Lower bounds from smaller clusters, for α α K⁻ K⁻ μ⁻

Five point charges move in continuous three-dimensional space, with H = Σ pᵢ²/2mᵢ + Σᵢ<ⱼ qᵢqⱼ/rᵢⱼ and ħ = 1. Particles 1 to 5 are α, α, K⁻, K⁻, μ⁻, with charges +2, +2, −1, −1, −1 and masses 35.28, 35.28, 4.672, 4.672, 1 in muon masses, so that energies are in muonic hartree. Only Coulomb forces act, and nothing decays. E is the bottom of the spectrum, at zero total momentum, with identical particles symmetric in space. Labels such as 13 name groups of particles. Bound E by splitting H.

Bounds are rounded outwards (lower ones down, upper ones up), with each ν in the sums over pairs rounded down. Gaps, and percentages of them, come from the printed numbers.

If H is split into pieces, E is at least the sum of their ground energies. An attraction −g/r with kinetic energy νk²/2, where the momentum k is conjugate to the separation, has the ground energy −g²/(2ν). An isolated pair has ν = 1/mᵢ + 1/mⱼ:
attracting pairs | g | ν | energy alone
13, 14, 23, 24 | 2 | 1/35.28 + 1/4.672 | −8.251
15, 25 | 2 | 1/35.28 + 1 | −1.945

Drop the repulsions (12, 34, 35, 45) and divide each particle's kinetic energy equally among its attractions. Rounded down, the pairs get ν₁₃ = ν₁₄ = ν₂₃ = ν₂₄ = 0.1164; ν₁₅ = ν₂₅ = 0.5094, so E ≥ −½[4 × 4/0.1164 + 2 × 4/0.5094] ≥ −76.581. Better, particle 1 gives 0.5 to 13 and 0.5 to 14; 2 gives 0.5 to 23 and 0.5 to 24; 3 gives 0.5 to 13 and 0.5 to 23; 4 gives 0.5 to 14 and 0.5 to 24; 5 gives 0.5 to 15 and 0.5 to 25. Then ν₁₃ = ν₁₄ = ν₂₃ = ν₂₄ = 0.1211; ν₁₅ = ν₂₅ = 0.5, and E ≥ −½[4 × 4/0.1211 + 2 × 4/0.5] ≥ −74.062.

At zero total momentum p₁ can be eliminated, and any combination Σcₙpₙ with cⱼ − cᵢ = 1 (and c₁ = 0) is conjugate to the separation of i and j. A semidefinite program picks
k₁₃ = 0.298p₂ + p₃ + 0.175p₄ + 0.187p₅, ν₁₃ = 0.1572
k₁₄ = 0.298p₂ + 0.175p₃ + p₄ + 0.187p₅, ν₁₄ = 0.1572
k₁₅ = 0.027p₂ + 0.017p₃ + 0.017p₄ + p₅, ν₁₅ = 0.52
k₂₃ = −0.298p₂ + 0.702p₃ − 0.123p₄ − 0.111p₅, ν₂₃ = 0.1572
k₂₄ = −0.298p₂ − 0.123p₃ + 0.702p₄ − 0.111p₅, ν₂₄ = 0.1572
k₂₅ = −0.027p₂ − 0.01p₃ − 0.01p₄ + 0.973p₅, ν₂₅ = 0.52
To three decimals, Σνk² is 0.057p₂² + 0.242p₃² + 0.242p₄² + 1.027p₅² + 0.057p₂·p₃ + 0.057p₂·p₄ + 0.057p₂·p₅ + 0.056p₃·p₄ + 0.056p₃·p₅ + 0.056p₄·p₅, and twice the kinetic energy is 0.057p₂² + 0.242p₃² + 0.242p₄² + 1.028p₅² + 0.057p₂·p₃ + 0.057p₂·p₄ + 0.057p₂·p₅ + 0.057p₃·p₄ + 0.057p₃·p₅ + 0.057p₄·p₅. Unrounded, the latter minus the former is positive semidefinite. So E ≥ −½[4 × 4/0.1572 + 2 × 4/0.52] ≥ −58.583.

A triple can also keep part of a repulsion. Each takes a positive part of the kinetic form, which fixes its three ν (rounded here, with their shares of the isolated values; the rest of each is spent in triples that lack that pair). Its energy is at least inf (hφ)/φ for its Hamiltonian h and any φ > 0 (Barta). Here log φ is a polynomial of 255 terms in compactified distances, and Bernstein expansions verify the infimum. With optimized shares:
134 (and likewise 234): potential −0.42/r₁₃ − 0.42/r₁₄ + 0.5/r₃₄, with ν₁₃ = 0.04346 (18%), ν₁₄ = 0.04346 (18%), ν₃₄ = 0.00154 (0.36%). Its pair 13 alone would have −2.029, and the triple is above −2.0424.
135 (and likewise 145, 235, 245): potential −0.16/r₁₃ − 0.54/r₁₅ + 0.5/r₃₅, with ν₁₃ = 0.01435 (5.9%), ν₁₅ = 0.16066 (16%), ν₃₅ = 0.08080 (6.7%). Its pair 15 alone would have −0.9075, and the triple is above −0.9336.
123 (and likewise 124): potential −1.42/r₁₃ − 1.42/r₂₃ + 1.74/r₁₂, with ν₁₃ = 0.1738 (72%), ν₂₃ = 0.1738 (72%), ν₁₂ < 0.0001. Its pair 13 alone would have −5.801, and the triple is above −5.8719.
125: potential −0.92/r₁₅ − 0.92/r₂₅ + 0.52/r₁₂, with ν₁₅ = 0.4599 (45%), ν₂₅ = 0.4599 (45%), ν₁₂ < 0.0001. Its pair 15 alone would have −0.9202, and the triple is above −1.6446.
So E ≥ −2 × 2.0424 − 4 × 0.9336 − 2 × 5.8719 − 1.6446 ≥ −21.208.

From above, 300 correlated Gaussians give E ≤ −17.094, in ball arithmetic. Relative to that energy:
pieces | E ≥ | gap | seconds
pairs, equal shares | −76.581 | 348% | –
pairs, tuned shares | −74.062 | 333% | –
pairs, mixed momenta | −58.583 | 243% | 0.02
triples | −21.208 | 24% | 95
Thus −21.208 ≤ E ≤ −17.094, from the row for triples. Triples close 90% of the gap that pairs leave.

The rest is uncertified. The triples' own trial energies add up to −20.902, so up to about 7.4% of their gap comes from bounding them, and the rest from the splitting. With the repulsions dropped, the best triples would give about −55.9. In the Gaussian state the repulsion is 1.87 (12), 0.468 (34) and 1.63 (35, 45), or 9.6% of the pairs' gap of 41.489. Each triple's mean in that state exceeds its bound. The last column is the loss, relative to |E|, of the best splitting without that triple and its copies.
triple | mean | excess, over all copies | loss without it
134 (×2) | −1.7772 | 0.5304 | 8.7%
135 (×4) | −0.3198 | 2.4552 | 9.9%
123 (×2) | −5.6296 | 0.4846 | 130%
125 | −1.0021 | 0.6425 | 5.1%

The relaxations' optimal ⟨1/r⟩, beside the Gaussian state's:
pairs | coupling | pairs' optimum | triples' optimum | Gaussians
12 | +4 | dropped | 1.6 | 0.467
13, 14, 23, 24 | −2 | 12.7 | 5.1 | 4.35
15, 25 | −2 | 3.85 | 2.1 | 0.838
34 | +1 | dropped | 0.37 | 0.468
35, 45 | +1 | dropped | 0.37 | 0.813